Four polarized electrons on a sphere around a monopole

Four polarized electrons move on a continuous sphere of radius R = 1 bohr, pierced evenly by eight flux quanta (all Landau levels, no Zeeman term). In units of R and ħ²/mR², and with kinetic momenta π, H = Σ½πᵢ² + ΣV over six pairs, with V = 1/r along the chord r. E is the lowest level with L = 5.

Bounds are rounded outwards (lower ones down, upper ones up). Gaps come from the printed numbers.

Shells l = 4, 5, 6, 7, … have energies 2, 7, 13, 20, … This symmetry first occurs in the configuration (4)⁴, and has 1, 8, 13, 8, 10, 30, 7, … multiplets at kinetic energies 8, 13, 18, 19, 23, 24, 26, … So r ≤ 2 gives E ≥ 8 + 6 × 0.5 = 11.

In Legendre polynomials 1/r = ΣPₖ and r = 4/3 − (4/5)P₁ − (4/21)P₂ − (4/45)P₃ − (4/77)P₄ − … By exchange symmetry and angular momentum J, that state and the first of some other symmetries have these numbers of pairs.
pair | J | ⟨1/r⟩ = ⟨P₀⟩ + ⟨P₁⟩ + … | ⟨r⟩ | L = 5 | L = 3 | L = 7 | L = 8
(4)², antisymmetric | 1 | 1 − 19/25 + 119/275 − 49/275 + 7/143 + … = 228/425 | 3024/1615 | 8/15 | 5/6 | 1/10 | 19/30
(4)², antisymmetric | 3 | 1 − 14/25 + 334/3025 + 191/3025 − 73/1573 + … ≈ 0.57654 | 1.7568 | 322/165 | 47/33 | 628/495 | 364/495
(4)², antisymmetric | 5 | 1 − 1/5 − 133/605 + 49/605 + 581/20449 + … ≈ 0.67882 | 1.5269 | 47/39 | 13/6 | 529/234 | 337/234
(4)², antisymmetric | 7 | 1 + 8/25 − 392/3025 − 392/3025 − 784/20449 + … ≈ 1.0171 | 1.1157 | 991/429 | 52/33 | 339/143 | 1369/429
For L = 5, first order is 8 + 1 × (0.2861 + 1.1251 + 0.8181 + 2.3495), so E ≤ 12.579. Bazley's V ≥ Π(ΠV⁻¹Π)⁻¹Π, with Π projecting on this configuration, puts 1/⟨r⟩ for ⟨1/r⟩, giving 8 + 1 × (0.2848 + 1.1108 + 0.7893 + 2.0705) ≈ 12.255. The untouched levels start at 13, so E ≥ 12.255.

Projecting V + c on all products under a kinetic cut leaves the others above cut − 6c. For example 1/(V + 3.7) ≈ 0.218 − 0.0339P₁ − 0.0247P₂ − 0.0189P₃ − … Against Rayleigh–Ritz there, relative to the Coulomb shift 4.53:
cut | multiplets | c | lower | upper | gap | time
18 | 9 | 0.9 | 12.463 | 12.540 | 1.7% | 50 ms
23 | 30 | 1.7 | 12.501 | 12.532 | 0.68% | 0.11 s
29 | 79 | 2.7 | 12.513 | 12.530 | 0.38% | 0.30 s
35 | 176 | 3.7 | 12.5187 | 12.5281 | 0.21% | 1.3 s
At the last cut c = 0 would give 12.5053. Altogether 12.5187 ≤ E ≤ 12.5281. In the trial state's main configurations, the projected (and trial) state has weight 0.992 (0.992) in (4)⁴ and 0.007 (0.007) in (4)³(5), and its pairs average P₁ ≈ −0.180 (−0.180), P₂ ≈ −0.038 (−0.038) and P₃ ≈ −0.021 (−0.021).

The same method encloses those other symmetries' lowest levels.
symmetry | first in | first order | lowest level | against E
L = 3 | (4)⁴ | 8 + 1 × (0.4471 + 0.8211 + 1.4708 + 1.6027) ≈ 12.342 | [12.307, 12.320] | 0.1987 to 0.2211 below
L = 7 | (4)⁴ | 8 + 1 × (0.0536 + 0.7314 + 1.5346 + 2.4112) ≈ 12.731 | [12.664, 12.678] | 0.1359 to 0.1593 above
L = 8 | (4)⁴ | 8 + 1 × (0.3398 + 0.4240 + 0.9776 + 3.2457) ≈ 12.987 | [12.902, 12.917] | 0.3739 to 0.3983 above